Rotating before bounding: an Ising model with transverse fields on some sites on a triangle with a tail

Each site has a spin ½ with Pauli matrices X, Y, Z, and a string is a product of these. Enclose the lowest eigenvalue E₀ of
  (a) H = −Z₁Z₂ − Z₁Z₃ − Z₂Z₃ − Z₃Z₄ − 2X₁ − 3X₂ − 4X₃
  (b) H = −2Z₁Z₂ − Z₁Z₃ − Z₂Z₃ − Z₃Z₄ − 2X₂
  (c) H = Z₁Z₂ + Z₁Z₃ + Z₂Z₃ + Z₃Z₄ − 4X₂ − 2X₃ − 2X₄

Bounds, including intermediate ones, are rounded outwards (lower ones down, upper ones up). Percentages come from the rounded numbers as printed.

(a) A sum Σ aP of mutually anticommuting strings squares to Σ a², so it is at least −√(Σ a²). Splitting the terms into such groups,
  −2X₁ − Z₁Z₂ ≥ −√(4 + 1) = −√5
  −3X₂ − Z₂Z₃ ≥ −√(9 + 1) = −√10
  −4X₃ − Z₁Z₃ ≥ −√(16 + 1) = −√17
  −Z₃Z₄ ≥ −1
and E₀ ≥ −1 − √5 − √10 − √17 ≥ −10.5215.

A unitary U = exp(iθG/2) keeps the spectrum but changes this bound, so G and θ can be chosen to improve it. A string P that anticommutes with G becomes U†PU = cP + i·sPG, where c = cos θ and s = sin θ. G = Z₁Y₃ with c = 0.96, s = 0.28 sends
  −Z₁Z₃ → −0.96Z₁Z₃ − 0.28X₃, −Z₂Z₃ → −0.96Z₂Z₃ − 0.28Z₁Z₂X₃, −Z₃Z₄ → −0.96Z₃Z₄ − 0.28Z₁X₃Z₄, −2X₁ → −1.92X₁ − 0.56Y₁Y₃, −4X₃ → −3.84X₃ + 1.12Z₁Z₃
and gives H′ = −Z₁Z₂ + 0.16Z₁Z₃ − 4.12X₃ − 0.96Z₂Z₃ − 0.28Z₁Z₂X₃ − 0.96Z₃Z₄ − 0.28Z₁X₃Z₄ − 1.92X₁ − 0.56Y₁Y₃ − 3X₂.
G = Z₁Y₂ with c = 0.96, s = 0.28 sends
  −Z₁Z₂ → −0.96Z₁Z₂ − 0.28X₂, −0.96Z₂Z₃ → −0.9216Z₂Z₃ − 0.2688Z₁X₂Z₃, −0.28Z₁Z₂X₃ → −0.2688Z₁Z₂X₃ − 0.0784X₂X₃, −1.92X₁ → −1.8432X₁ − 0.5376Y₁Y₂, −0.56Y₁Y₃ → −0.5376Y₁Y₃ + 0.1568X₁Y₂Y₃, −3X₂ → −2.88X₂ + 0.84Z₁Z₂
and gives H″ = −0.12Z₁Z₂ − 3.16X₂ + 0.16Z₁Z₃ − 4.12X₃ − 0.9216Z₂Z₃ − 0.2688Z₁X₂Z₃ − 0.2688Z₁Z₂X₃ − 0.0784X₂X₃ − 0.96Z₃Z₄ − 0.28Z₁X₃Z₄ − 1.8432X₁ − 0.5376Y₁Y₂ − 0.5376Y₁Y₃ + 0.1568X₁Y₂Y₃.

Grouping again,
  −1.8432X₁ − 0.5376Y₁Y₂ + 0.16Z₁Z₃ − 0.28Z₁X₃Z₄ ≥ −1.947
  −3.16X₂ − 0.2688Z₁Z₂X₃ − 0.9216Z₂Z₃ ≥ −3.303
  −0.12Z₁Z₂ − 0.0784X₂X₃ − 0.2688Z₁X₂Z₃ ≥ −0.305
  −4.12X₃ − 0.5376Y₁Y₃ + 0.1568X₁Y₂Y₃ − 0.96Z₃Z₄ ≥ −4.268
so E₀ ≥ −9.823.

For an upper bound, use the original H and take these blocks side by side (unnormalized, with Z = 1 on ↑):
  6|↑↑↑⟩ + 3|↑↑↓⟩ + 4|↑↓↑⟩ + 3|↑↓↓⟩ + 4|↓↑↑⟩ + 3|↓↑↓⟩ + 4|↓↓↑⟩ + 4|↓↓↓⟩ on sites 1, 2 and 3, with ⟨X₁⟩ = ⟨X₂⟩ = 122/127, ⟨X₃⟩ = 116/127, ⟨Z₃⟩ = 41/127, ⟨Z₁Z₂⟩ = ⟨Z₁Z₃⟩ = ⟨Z₂Z₃⟩ = 27/127
  |↑⟩ on site 4, with ⟨Z₄⟩ = 1
A term's mean is the product of its parts' means in the blocks. This gives ⟨H⟩ = −27/127 − 27/127 − 27/127 − 41/127 − 2·(122/127) − 3·(122/127) − 4·(116/127) = −1196/127 ≤ −9.4173.

Hence −9.823 ≤ E₀ ≤ −9.4173, a gap of 4.3% of the trial energy's depth below the spectrum's mean (at 0). Numerically (uncertified) E₀ ≈ −9.4406, so the lower bound has 94% of the slack.

(b) Grouping the terms,
  −2X₂ − 2Z₁Z₂ ≥ −√(4 + 4) = −2√2
  −Z₁Z₃ − Z₂Z₃ − Z₃Z₄ ≥ −3 (term by term)
and E₀ ≥ −3 − 2√2 ≥ −5.8285.

G = Y₂Z₃ with c = 0.96, s = 0.28 sends
  −2Z₁Z₂ → −1.92Z₁Z₂ − 0.56Z₁X₂Z₃, −Z₂Z₃ → −0.96Z₂Z₃ − 0.28X₂, −2X₂ → −1.92X₂ + 0.56Z₂Z₃
and gives H′ = −1.92Z₁Z₂ − 0.56Z₁X₂Z₃ − Z₁Z₃ − 0.4Z₂Z₃ − 2.2X₂ − Z₃Z₄.

Grouping again,
  −2.2X₂ − 1.92Z₁Z₂ ≥ −2.92
  −Z₁Z₃ ≥ −1
  −0.56Z₁X₂Z₃ − 0.4Z₂Z₃ ≥ −0.689
  −Z₃Z₄ ≥ −1
so E₀ ≥ −5.609.

For an upper bound, use the original H and take these blocks side by side:
  3|↑↑⟩ + |↑↓⟩ on sites 1 and 2, with ⟨Z₁⟩ = 1, ⟨X₂⟩ = 3/5, ⟨Z₂⟩ = ⟨Z₁Z₂⟩ = 4/5
  |↑↑⟩ on sites 3 and 4, with ⟨Z₃⟩ = ⟨Z₃Z₄⟩ = 1
This gives ⟨H⟩ = −2·(4/5) − 1 − 4/5 − 1 − 2·(3/5) = −28/5 = −5.6.

Hence −5.609 ≤ E₀ ≤ −5.6, a gap of 0.16% of the trial energy's depth below the spectrum's mean (at 0). Numerically E₀ ≈ −5.60555, so the upper bound has 62% of the slack.

(c) Grouping the terms,
  −4X₂ + Z₁Z₂ ≥ −√(16 + 1) = −√17
  −2X₃ + Z₁Z₃ ≥ −√(4 + 1) = −√5
  −2X₄ + Z₃Z₄ ≥ −√(4 + 1) = −√5
  Z₂Z₃ ≥ −1
and E₀ ≥ −1 − 2√5 − √17 ≥ −9.5953.

G = Y₂Z₃ with c = 0.96, s = −0.28 sends
  Z₁Z₂ → 0.96Z₁Z₂ − 0.28Z₁X₂Z₃, Z₂Z₃ → 0.96Z₂Z₃ − 0.28X₂, −4X₂ → −3.84X₂ − 1.12Z₂Z₃, −2X₃ → −1.92X₃ + 0.56Y₂Y₃
and gives H′ = 0.96Z₁Z₂ − 0.28Z₁X₂Z₃ + Z₁Z₃ − 0.16Z₂Z₃ − 4.12X₂ + Z₃Z₄ − 1.92X₃ + 0.56Y₂Y₃ − 2X₄.

Grouping again,
  −4.12X₂ + 0.96Z₁Z₂ + 0.56Y₂Y₃ ≥ −4.268
  −1.92X₃ + Z₁Z₃ ≥ −2.165
  −0.28Z₁X₂Z₃ − 0.16Z₂Z₃ ≥ −0.323
  −2X₄ + Z₃Z₄ ≥ −2.237
so E₀ ≥ −8.993.

For an upper bound, use the original H and take these blocks side by side:
  6|↓↑⟩ + 5|↓↓⟩ on sites 1 and 2, with ⟨Z₁⟩ = −1, ⟨X₂⟩ = 60/61, ⟨Z₂⟩ = 11/61, ⟨Z₁Z₂⟩ = −11/61
  5|↑↑⟩ + 7|↑↓⟩ + 4|↓↑⟩ + 4|↓↓⟩ on sites 3 and 4, with ⟨X₃⟩ = 48/53, ⟨Z₃⟩ = 21/53, ⟨X₄⟩ = 51/53, ⟨Z₃Z₄⟩ = −12/53
This gives ⟨H⟩ = −11/61 + (−1)·(21/53) + (11/61)·(21/53) − 12/53 − 4·(60/61) − 2·(48/53) − 2·(51/53) ≤ −8.4017.

Hence −8.993 ≤ E₀ ≤ −8.4017, a gap of 7.0% of the trial energy's depth below the spectrum's mean (at 0). Numerically E₀ ≈ −8.4800, so the lower bound has 87% of the slack.